Magnetization steps of spins 3/2 on a sawtooth chain of 5 triangles

All 11 sites have spin s = 3/2. H = Σ J Sᵢ·Sⱼ over 15 bonds:
J = 4 on 1–2, 2–3, 3–4, 4–5, 5–6, 6–7, 7–8, 8–9, 9–10, 10–11
J = 1 on 1–3, 3–5, 5–7, 7–9, 9–11
Bound the lowest energy E(S) of each total spin. With M the total Sᶻ, which M are provably the ground state's in H − hM?

Bounds on E(S) are rounded outwards (lower ones down, upper ones up), and the largest ε is rounded up. Gaps, steps and percentages come from the printed numbers.

The polarized state has E(33/2) = 10×9 + 5×2.25 = 101.25. A magnon Σ uᵢS⁻ᵢ lowers this by ε if εuᵢ = Σⱼ J sⱼ(uᵢ − uⱼ). Here Σⱼ J sⱼ is 7.5 on {1,11}, 12 on {2,4,6,8,10} and 15 on {3,5,7,9}, which leads to ε(ε⁵ − 63ε⁴ + (5661/4)ε³ − (53217/4)ε² + 45198ε − 26244)(ε⁵ − 72ε⁴ + (7695/4)ε³ − (46413/2)ε² + 120528ε − 192456) = 0. The largest ε is just under 23.7304. With each spin split into 2s spins 1/2, magnons are bosons whose hard cores and SᶻSᶻ repulsion (J > 0) only raise the energy, so E(33/2 − k) ≥ 101.25 − 23.7304k, and ε is the saturation field.

For S = 7/2, split H − 3M into solvable pieces, whose minima add up to a lower bound. S(A) sums the spins on the sites A, and a ⊗ b → c gives the sizes of two spins and of their sum. M′ is a piece's own M:
  1.5 S₁·S₂ − 1.5M′ is least at 3/2 ⊗ 3/2 → 0: 1.5×(−3.75) − 1.5×0 = −5.625; likewise S₁₀·S₁₁
  1.5 S₂·S(1,3) is least at 3/2 ⊗ 3 → 3/2: 1.5×(−6) = −9; likewise S₁₀·S(9,11)
  1.5 S₃·S(2,4) is least at 3/2 ⊗ 3 → 3/2: 1.5×(−6) = −9; likewise S₉·S(8,10)
  1.5 S₄·S(3,5) is least at 3/2 ⊗ 3 → 3/2: 1.5×(−6) = −9; likewise S₈·S(7,9)
  1.5 S₅·S(4,6) − 1.5M′ is least at 3/2 ⊗ 3 → 3/2: 1.5×(−6) − 1.5×(3/2) = −11.25; likewise S₇·S(6,8)
  1.5 S₆·S(5,7) is least at 3/2 ⊗ 3 → 3/2: 1.5×(−6) = −9
  0.5 S(1,2,3)² − 1.5M′ is least at spin 1/2: 0.5×0.75 − 1.5×(1/2) = −0.375; likewise S(9,10,11)²
  0.5 S(3,4,5)² − 1.5M′ is least at spin 1/2: 0.5×0.75 − 1.5×(1/2) = −0.375; likewise S(7,8,9)²
  0.5 S(5,6,7)² is least at spin 1/2: 0.5×0.75 = 0.375
Bonds in several pieces get their full J: 2×1.5 + 1 = 4 on 1–2, 2–3, 3–4, 4–5, 5–6 (and bonds equivalent by symmetry). The pieces' fields total 2×1.5 = 3 on every site. Subtract the squares' s(s+1) terms, 28.125. The sum is −2×5.625 − 2×9 − 2×9 − 2×9 − 2×11.25 − 9 − 2×0.375 − 2×0.375 + 0.375 − 28.125 = −126, so at M = S, E(S) ≥ −126 + 3S.

A moment bound minimizes ⟨H⟩ requiring only ⟨O†O⟩ ≥ 0 for spin polynomials O of a given degree, and that S² acts as S(S+1) in the moments used. From degree 2 it also uses two facts about a sector's lowest state: ⟨[H, Sᵢ·Sⱼ×Sₖ]⟩ = 0, and ⟨[O, [H, O]]⟩ ≥ 0 for O = Σ c Sᵢ·Sⱼ. At S = 7/2 the sizes are 30 (<0.1 s) and 820 (0.9 s) moments. Certified bounds on E(S), with the pieces retuned for each S:
S | multiplets | magnons ≥ | pieces ≥ | degree 1 ≥ | degree 2 ≥ | trial ≤
31/2 | 10 | 77.51 | 75.75 | 30.80 | 76.42 | 77.52
29/2 | 55 | 53.78 | 50.25 | 9.87 | 53.34 | 54.72
27/2 | 220 | 30.05 | 25.75 | −9.54 | 31.89 | 33.49
25/2 | 704 | 6.32 | 2.67 | −27.45 | 12.05 | 13.92
23/2 | 1892 | −17.41 | −17.92 | −43.90 | −6.23 | −4.17
21/2 | 4400 | −41.14 | −36.85 | −58.91 | −22.97 | −20.84
19/2 | 9020 | −64.87 | −55.25 | −72.50 | −38.19 | −35.98
17/2 | 16,500 | −88.60 | −70.25 | −84.67 | −51.91 | −49.66
15/2 | 27,148 | −112.33 | −84.75 | −95.45 | −64.16 | −61.93
13/2 | 40,348 | −136.06 | −96.40 | −104.84 | −74.97 | −72.80
11/2 | 54,220 | −159.79 | −105.92 | −112.85 | −84.32 | −82.26
9/2 | 65,680 | −183.52 | −111.75 | −119.46 | −92.20 | −90.32
7/2 | 71,060 | −207.25 | −115.50 | −124.69 | −98.49 | −96.88
5/2 | 67,232 | −230.98 | −116.25 | −128.60 | −103.10 | −101.91
3/2 | 52,844 | −254.71 | −116.25 | −131.26 | −105.93 | −105.27
1/2 | 29,150 | −278.44 | −116.25 | −129.89 | −105.45 | −104.59

Relative to the spectrum's width, about 101.25 + 105.27 = 206.52, the worst gaps to the trial energies are 84% for magnons (at S = 1/2), 11% for pieces (at S = 11/2), 23% for degree 1 (at S = 31/2) and 1.1% for degree 2 (at S = 17/2).

M = S is lowest wherever its trial energy − hS is below the lower bound − hS′ of every other spin S′. That proves these steps below saturation:
  M = 3/2 between h = −105.27 + 105.45 = 0.18 and −103.1 + 105.27 = 2.17
This, at 1/11 of the full M, spans 8.4% of the saturation field. The table leaves M = 1/2, 5/2, 7/2, 9/2, 11/2, 13/2, 15/2, 17/2, 19/2, 21/2, 23/2, 25/2, 27/2, 29/2 and 31/2 undecided.